Bounds from concavity in the extended Hubbard model on the dimerized zigzag ladder at n = 1/2

Spin-½ electrons move on an infinite one-dimensional lattice with sites A and B in each cell. Each cell's bonds, with the far end's cell offset in brackets, are of three types:
  α (strong): A–B, with t = 1, V = 1
  β (weak): B–A(1), with t = 0.7, V = 0.7
  γ (second neighbours): A–A(1), B–B(1), with t = 0.25, V = 0.25
Each site has four bonds.

  H = Σ_bonds [−t T_ij + V n_i n_j] + Σ_sites U d_i,

with T_ij = Σ_σ (c†_iσ c_jσ + h.c.), n_i = n_i↑ + n_i↓ and d_i = n_i↑ n_i↓. Here U = 4. There are n = 1/2 electrons per site, or 1 per cell, and e is the ground-state energy per site. What do energy bounds at other values of U prove about w = ⟨∂H/∂U⟩ per site, in any ground state at U = 4?

Bounds on e and w are rounded outwards (lower ones down, upper ones up). Gaps come from the printed numbers.

Here w = ⟨d_i⟩, averaged over equivalent terms. The ground state at U = 4 is a trial state at any other U, so e(U) ≤ e(4) + (U − 4)w. A lower bound at a larger U therefore limits w from below, and one at a smaller U from above.

Lower bounds come from Anderson's argument. In a symmetry-averaged state equivalent terms have equal means, so one cell of H − μ Σ n_i has the same mean as any cluster operator h with the same total coefficient for each type of term. That mean is at least the lowest level of h over all particle numbers. All sites are equivalent. The coefficients are optimized on the sites A0 B0 A1 B1, and then on A0 B0 A1 B1 A2 B2 A3 B3, there with T_ij and S_i·S_j allowed on further pairs (S_i the spin at i), in 9 s a point. Sites are named by position, so B1 is site B of cell 1. Upper bounds are from matrix-product states of bond dimension up to 56. The gap between the two is given relative to the energy that the upper bound gains over uncorrelated sites, filled at random so as to minimize just the on-site terms.

At U = 4, with sites numbered from 1 as listed, the coefficients on four sites, at μ = 0, round to
  h = −(T_12 + T_34)/2 − 0.7 T_23 − 0.5(T_13 + T_24)/2 + 1.77(d_1 + d_4)/2 + 6.23(d_2 + d_3)/2 + (n_1 n_2 + n_3 n_4)/2 + 0.7 n_2 n_3 + 0.5(n_1 n_3 + n_2 n_4)/2 − 0.07(n_1 + n_4)/2 + 0.07(n_2 + n_3)/2.
With 0, 1, 2, … electrons the lowest levels are about 0.00, −1.16, −1.565, −1.07, −0.12, 1.95, 4.69, 10.04, 16.80. The proved minimum gives e ≥ −1.5655/2 ≥ −0.783.

At U = 8, the coefficients on four sites, at μ = 0, round to
  h = −(T_12 + T_34)/2 − 0.7 T_23 − 0.5(T_13 + T_24)/2 + 4.21(d_1 + d_4)/2 + 11.79(d_2 + d_3)/2 + (n_1 n_2 + n_3 n_4)/2 + 0.7 n_2 n_3 + 0.5(n_1 n_3 + n_2 n_4)/2 + 0.08(n_1 + n_4)/2 − 0.08(n_2 + n_3)/2.
The levels are about 0.00, −1.20, −1.419, −0.69, 1.11, 4.17, 7.56, 15.33, 24.80. The proved minimum gives e ≥ −1.4188/2 ≥ −0.710.

The table's other lower bounds, including all those on 8 sites, come from separate certificates that are not shown. Unless stated otherwise, what follows uses the better lower bound in each row.
U | lower bound, 4 sites | lower bound, 8 sites | upper bound | uncorrelated sites | gap
0 | −0.969 | −0.808 | – | – | –
1 | −0.903 | −0.744 | – | – | –
2 | −0.853 | −0.695 | −0.653 | 0.275 | 4.5%
3 | −0.814 | −0.659 | – | – | –
4 | −0.783 | −0.632 | −0.593 | 0.275 | 4.5%
6 | −0.739 | −0.595 | – | – | –
8 | −0.710 | −0.571 | −0.537 | 0.275 | 4.2%
12 | −0.673 | −0.543 | – | – | –
16 | −0.652 | −0.527 | – | – | –

The chords from U = 4 are:
  to 0: w ≤ (−0.593 + 0.808)/4 ≤ 0.054
  to 1: w ≤ (−0.593 + 0.744)/3 ≤ 0.051
  to 2: w ≤ (−0.593 + 0.695)/2 ≤ 0.051
  to 3: w ≤ (−0.593 + 0.659) ≤ 0.066
  to 6: w ≥ (−0.595 + 0.593)/2 ≥ −0.001
  to 8: w ≥ (−0.571 + 0.593)/4 ≥ 0.005
  to 12: w ≥ (−0.543 + 0.593)/8 ≥ 0.006
  to 16: w ≥ (−0.527 + 0.593)/12 ≥ 0.005
So 0.006 ≤ w ≤ 0.051, from U = 12 and 1. The trial state has 0.022 (uncertified). With four sites the range is −0.005 to 0.094. The short chord to 6 is not the best, and over so small a step the gap 0.039 amounts to 0.020 in w.

At U = 2 the best chords go to 6 and 0: w ≥ (−0.595 + 0.653)/4 ≥ 0.014 and w ≤ (−0.653 + 0.808)/2 ≤ 0.078, against 0.040 in the trial state.
At U = 8 the best chords go to 16 and 4: w ≥ (−0.527 + 0.537)/8 ≥ 0.001 and w ≤ (−0.537 + 0.632)/4 ≤ 0.024, against 0.009 in the trial state.
These two ranges overlap, so they do not prove that w changes at all. Concavity also fills in the table: e(5) is at least the average of −0.632 and −0.595, so at least −0.614, and at most −0.593 + 1 × (0.051) ≤ −0.542.